Building Bazley's bound for ¹Σ⁺, ³Σ⁺ and ³Π in two electrons on charges 1, 1, 1/2 and 1 (line, R = 2 bohr)

Two electrons move in the continuum around fixed point charges: X(1), X(2), X(3) and X(4) lie on a line in that order, with spacing R, where R = 2. In atomic units Ĥ = h₁ + h₂ + 1/r₁₂, with h = −∇²/2 − 1/r_X(1) − 1/r_X(2) − (1/2)/r_X(3) − 1/r_X(4). Energies omit the Coulomb energy among the centres, 2·(1/2)/2 + 1/2 + (1/2)/4 + 1/4 + 1/6 ≈ 1.542. The point group is C∞v, of whose rotations about the z axis only multiples of 45° are used to sort the states. In each of the sectors ¹Σ⁺ (totally symmetric), ³Σ⁺ and ³Π (transforming like x), the levels are E₀ ≤ E₁ ≤ …, with each multiplet counted once. Which configurations carry the lower bound on E₀?

Bounds are rounded outwards (lower ones down, upper ones up). Gaps and percentages come from the printed numbers.

The states of h below −0.318 are counted by the eigenvalues above 1 of its Birman–Schwinger kernel. Expanding that in 1540 Sturmians, with a bound on the rest, shows that eigenvalue number 26 is at most 0.974, so there are only 25: 9×σ + 5×π + 2×δ + φ. Gaussian orbitals |i⟩ approximate those, and δ + 5×σ + 3×π more allow for correlation. Bounds on their residuals prove h ≥ Σ eᵢ|i⟩⟨i| − 0.318(1 − P), where P projects on all 38. These are the main ones used below, with their radius about the centre of charge, their mean inverse distance from each kind of centre (which shows where they sit) and their e:

orbital | √⟨r²⟩ | ⟨1/r_X(1)⟩ | ⟨1/r_X(2)⟩ | ⟨1/r_X(3)⟩ | ⟨1/r_X(4)⟩ | e
1σ | 1.98 | 0.63 | 0.99 | 0.48 | 0.25 | −1.5229
2σ | 2.85 | 0.40 | 0.37 | 0.63 | 0.73 | −1.2381
3σ | 3.07 | 0.68 | 0.54 | 0.40 | 0.50 | −1.0407
1π | 3.00 | 0.33 | 0.43 | 0.37 | 0.26 | −0.7978
4σ | 3.5 | 0.34 | 0.51 | 0.47 | 0.44 | −0.7054
5σ | 4.1 | 0.29 | 0.30 | 0.39 | 0.27 | −0.6167
2π | 3.9 | 0.28 | 0.30 | 0.32 | 0.31 | −0.6140
3π | 5.5 | 0.23 | 0.26 | 0.24 | 0.20 | −0.4522
4π | 5.5 | 0.22 | 0.22 | 0.22 | 0.22 | −0.4088

Without repulsion a configuration has its bare energy, the sum of its e. A state with an electron outside P is only known to lie above −1.5229 − 0.318 = −1.8409, a ceiling on every bound from these orbitals. Bazley's projection restores part of the repulsion: by Cauchy–Schwarz, 1/r₁₂ is at least the operator that is (Q r₁₂ Q)⁻¹ on a set Q of configurations and 0 elsewhere, so that replacement lowers every level. A bound is set either by an eigenvalue of the matrix inside Q or by something left outside. Q starts from the lowest configuration. Each later step adds the lowest one outside if that holds the bound down, and otherwise the one that gains most at that step. The first few give a certificate: with their bare energies D on a diagonal and a rounded matrix M ≥ Q r₁₂ Q, completing squares in D + M⁻¹ − x leaves as many negative ones as there are eigenvalues below x. That is done with the exact M⁻¹ and shown rounded, without terms under 0.0005, and rounding M and x can leave it a little below the table's row for the same configurations. The conclusions use each table's last row, and not these short certificates.

¹Σ⁺ has 14·15/2 (σ⊗σ) + 8·9/2 (π⊗π) + 3·4/2 (δ⊗δ) + 1·2/2 (φ⊗φ) = 148 configurations. From above, 256 correlated Gaussians give −2.5459, which leaves 0.4999 to recover from bare (1σ)².

added to Q | its bare energy | bound set by | E₀ ≥ | recovered
(1σ)² | −1.5229 − 1.5229 = −3.0458 | 1σ 2σ | −2.7610 | 57.0%
1σ 2σ | −1.5229 − 1.2381 = −2.7610 | Q's matrix | −2.5797 | 93.2%
1σ 4σ | −1.5229 − 0.7054 = −2.2283 | Q's matrix | −2.5764 | 93.9%
(2σ)² | −1.2381 − 1.2381 = −2.4762 | Q's matrix | −2.5734 | 94.5%
(1π)² | −0.7978 − 0.7978 = −1.5956 | Q's matrix | −2.5710 | 95.0%
2σ 3σ | −1.2381 − 1.0407 = −2.2788 | Q's matrix | −2.5696 | 95.3%
1σ 5σ | −1.5229 − 0.6167 = −2.1396 | Q's matrix | −2.5681 | 95.6%
all 148 |  | Q's matrix | −2.5541 | 98.4%

For the first three, with x = −2.579:

rows of M | rows of M⁻¹, to four decimals | diagonal of D + M⁻¹ − x
2.10  −0.36  −0.43 | 0.5023  0.0689  0.0697 | 0.0355
−0.36  3.20  −0.57 | 0.0689  0.3309  0.0596 | 0.1489
−0.43  −0.57  3.66 | 0.0697  0.0596  0.2907 | 0.6414

The quadratic form is about 0.641(v₃ + 0.109v₁ + 0.093v₂)² + 0.143(v₂ + 0.436v₁)² + 0.0007v₁². Outside Q nothing is below 1σ 3σ at −2.5636, so E₀ ≥ −2.579, against the table's −2.5764.

³Σ⁺ has 14·13/2 (σ⊗σ) + 8·7/2 (π⊗π) + 3·2/2 (δ⊗δ) = 122 configurations. From above, 256 correlated Gaussians give −2.4908, which leaves 0.2702 to recover from bare 1σ 2σ.

added to Q | its bare energy | bound set by | E₀ ≥ | recovered
1σ 2σ | −1.5229 − 1.2381 = −2.7610 | 1σ 3σ | −2.5636 | 73.1%
1σ 3σ | −1.5229 − 1.0407 = −2.5636 | Q's matrix | −2.5068 | 94.1%
2σ 3σ | −1.2381 − 1.0407 = −2.2788 | Q's matrix | −2.4999 | 96.6%
1σ 4σ | −1.5229 − 0.7054 = −2.2283 | Q's matrix | −2.4981 | 97.3%
1σ 5σ | −1.5229 − 0.6167 = −2.1396 | Q's matrix | −2.4972 | 97.6%
3σ 4σ | −1.0407 − 0.7054 = −1.7461 | Q's matrix | −2.4964 | 97.9%
1π 2π | −0.7978 − 0.6140 = −1.4118 | Q's matrix | −2.4960 | 98.1%
all 122 |  | Q's matrix | −2.4930 | 99.2%

For the first three, with x = −2.501:

rows of M | rows of M⁻¹, to four decimals | diagonal of D + M⁻¹ − x
3.92  −0.55  −0.99 | 0.2751  0.0427  0.0556 | 0.0151
−0.55  3.36  0.14 | 0.0427  0.3046  −0.0001 | 0.2420
−0.99  0.14  4.79 | 0.0556  −0.0001  0.2203 | 0.4425

The quadratic form is about 0.442(v₃ + 0.126v₁)² + 0.242(v₂ + 0.177v₁)² + 0.0006v₁². Outside Q nothing is below 1σ 4σ at −2.2283, so E₀ ≥ −2.501, against the table's −2.4999.

³Π has 14·8 (σ⊗π) + 8·3 (π⊗δ) + 3·1 (δ⊗φ) = 139 configurations. From above, 256 correlated Gaussians give −2.0092, which leaves 0.3115 to recover from bare 1σ 1π.

added to Q | its bare energy | bound set by | E₀ ≥ | recovered
1σ 1π | −1.5229 − 0.7978 = −2.3207 | 1σ 2π | −2.1369 | 59.0%
1σ 2π | −1.5229 − 0.6140 = −2.1369 | 2σ 1π | −2.0359 | 91.4%
2σ 1π | −1.2381 − 0.7978 = −2.0359 | Q's matrix | −2.0267 | 94.4%
1σ 3π | −1.5229 − 0.4522 = −1.9751 | Q's matrix | −2.0250 | 94.9%
2σ 2π | −1.2381 − 0.6140 = −1.8521 | Q's matrix | −2.0236 | 95.4%
1π 4σ | −0.7978 − 0.7054 = −1.5032 | Q's matrix | −2.0221 | 95.9%
1π 5σ | −0.7978 − 0.6167 = −1.4145 | Q's matrix | −2.0209 | 96.2%
all 139 |  | Q's matrix | −2.0120 | 99.1%

For the first four, with x = −2.027:

rows of M | rows of M⁻¹, to four decimals | diagonal of D + M⁻¹ − x
3.38  −0.40  −0.07  −0.68 | 0.3063  0.0253  0.0067  0.0366 | 0.0126
−0.40  4.26  −0.28  0.46 | 0.0253  0.2401  0.0172  −0.0175 | 0.1302
−0.07  −0.28  4.05  0.04 | 0.0067  0.0172  0.2482  −0.0025 | 0.2393
−0.68  0.46  0.04  5.37 | 0.0366  −0.0175  −0.0025  0.1924 | 0.2443

The quadratic form is about 0.244(v₄ + 0.150v₁ − 0.072v₂ − 0.010v₃)² + 0.239(v₃ + 0.029v₁ + 0.071v₂)² + 0.128(v₂ + 0.214v₁)² + 0.0011v₁². Outside Q nothing is below 1σ 4π at −1.9317, so E₀ ≥ −2.027, against the table's −2.0250.

Taking out of the full Q every configuration with an orbital of one symmetry lowers the bounds by:

orbitals | ¹Σ⁺ | ³Σ⁺ | ³Π
σ | 0.4917 (to bare (1σ)²) | 0.2680 (to bare 1σ 2σ) | 0.3087 (to bare 1σ 1π)
π | 0.0062 | 0.0009 | 0.3087 (to bare 1σ 1π)
δ | 0.0002 | under 0.0001 | 0.0023
φ | under 0.0001 | unused | under 0.0001

The full bounds took 13 s. In the vector that attains each (uncertified), the slack comes from the projected repulsion and from replacing h by e. Those two parts reach from the unrounded bound up to that vector's own true energy, and so need not add up to the gap to the Gaussians' upper bound. That gap is also given relative to the ionization energy (the ion's ground energy, from a separate trial function, less this level's upper bound: −1.522 + 2.545 = 1.023 for ¹Σ⁺, −1.522 + 2.490 = 0.968 for ³Σ⁺, −1.522 + 2.009 = 0.487 for ³Π).

sector | leading weights | true − projected repulsion | ⟨h₁ + h₂⟩ − bare | gap
¹Σ⁺ | (1σ)² 0.677, 1σ 2σ 0.201, 1σ 3σ 0.072 | 0.3744 − 0.3651 = 0.0093 | 0.0016 | 0.0082 (0.80%)
³Σ⁺ | 1σ 2σ 0.941, 1σ 3σ 0.032, 2σ 3σ 0.019 | 0.2488 − 0.2479 = 0.0009 | 0.0014 | 0.0022 (0.23%)
³Π | 1σ 1π 0.885, 1σ 2π 0.058, 1σ 3π 0.036 | 0.2761 − 0.2742 = 0.0019 | 0.0015 | 0.0028 (0.57%)